Is there a gap in a qutrit chain with the moves 01 ↔ 10 and 12 ↔ 21?

Each site of an infinite chain has the states |0⟩, |1⟩, |2⟩, and H = Σhᵢ, where hᵢ acts on 2 consecutive sites as P₁ + P₂ + P₃, with orthogonal projectors on
P₁: |01⟩ − 3|10⟩
P₂: 2|12⟩ − 3|21⟩
P₃: |22⟩
Bound Δ, the infimum of the positive spectrum over all finite defects and domain walls between zero-energy states.

All bounds are rounded outwards (lower ones down, upper ones up). The percentage width comes from the printed bounds, as does the percentage after “at least”, which is rounded down.

The moves conserve the counts N(1) and N(2). Up to period 3, the repeating patterns on which no term acts are 0, 1, 02 and 002.

Upper bounds. H maps a finite defect in such patterns only to other shapes and positions of it, and any positive level among these is at least Δ (z is the Bloch phase per step, tried at ±1). A search of hundreds of defects for low levels gave these examples:
- …000 1 000… only hops, in steps of 1. On it 10H = 10 − 3z − 3z⁻¹. At z = 1 this is 2/5.
- …111 2 111… only hops, in steps of 1. On it 13H = 13 − 6z − 6z⁻¹. At z = 1 this is 1/13.
- …0202 1 0202… and …2020 1 2020… form a closed class, which travels in steps of 2. On it 130H = [[207,−60−39z⁻¹], [−60−39z,53]]. At z = 1 the lowest level is (130 − 11√130)/130 ≤ 0.0352362.

On 3 sites, h₁+h₂ splits the strings on which it acts into connected classes:
001 010 100 (and 1 more with this spectrum): [[1,−3,0], [−3,10,−3], [0,−3,9]]/10, eigenvalues 0, 7/10, 13/10
012 021 102: [[53,−60,−39], [−60,90,0], [−39,0,117]]/130, characteristic polynomial x(65x² − 130x + 63), eigenvalues 0, (65 − √130)/65, (65 + √130)/65
022 (and 1 more with this spectrum): 1
112 121 211: [[4,−6,0], [−6,13,−6], [0,−6,9]]/13, eigenvalues 0, 7/13, 19/13
120 201 210: [[40,0,−60], [0,13,−39], [−60,−39,207]]/130, characteristic polynomial x(130x² − 260x + 49), eigenvalues 0, 0.211, 1.79
122 212 221: [[17,−6,0], [−6,13,−6], [0,−6,22]]/13, eigenvalues 7/13, 19/13, 2
222: 2

Lower bounds. Let εₘ be the least nonzero level of m consecutive terms with open ends. Terms more than 1 apart commute, so their products are ≥ 0, and ‖h‖ ≤ 1. Squaring the block and adding its translates, as Knabe did, then gives Δ ≥ (mεₘ − 1)/(m − 1), which no length below makes positive. More flexibly, a semidefinite program makes Σᵢⱼhᵢhⱼ/(m − |i − j|) − γΣhᵢ/m + Y⊗1 − 1⊗Y ≥ 0 on the block, where Y acts on the excited states of m − 1 terms, within each class of strings that they connect. Over all translates Y cancels and only distant products are missing, so H² ≥ γH and Δ ≥ γ.
m | largest matrix | εₘ ≥ | in the class of | unknowns in Y | γ | seconds
2 | 3 | 0.2106 | 120 | 3 | none | 0.02
3 | 6 | 0.1305 | 1120 | 24 | 0.0316 | 0.1
4 | 10 | 0.0955 | 11120 | 146 | 0.0352361 | 0.3
5 | 20 | 0.0776 | 111120 | – | not run | 0.1
6 | 35 | 0.0675 | 1111120 | – | not run | 0.2
7 | 70 | 0.0612 | 11111120 | – | not run | 0.6

What mattered at m = 4. Each version of that inequality is limited by a worst block state (uncertified), whose products at distance 0, 1, … add up to about the best γ, in units of its energy. With Y = 0 it has 18, 40, 32, 10% of its energy on successive terms, whereas Y forces equal shares.
version | % of its energy in the leading parts of h | products by distance | γ
Y = 0 | P₂: 51, P₁: 49 | 1.000, −1.210, 0.008, 0.0004 | none
no products beyond distance 1 | P₂: 64, P₁: 36 | 1.0000, −0.9963 | 0.00370
full | P₁: 50, P₂: 50 | 1.0000, −0.9648, ≈0, ≈0 | 0.0352361

So 0.0352361 ≤ Δ ≤ 0.0352362, a width of under 0.001% of the upper bound. The level ε₇ exceeds Δ by at least 73%.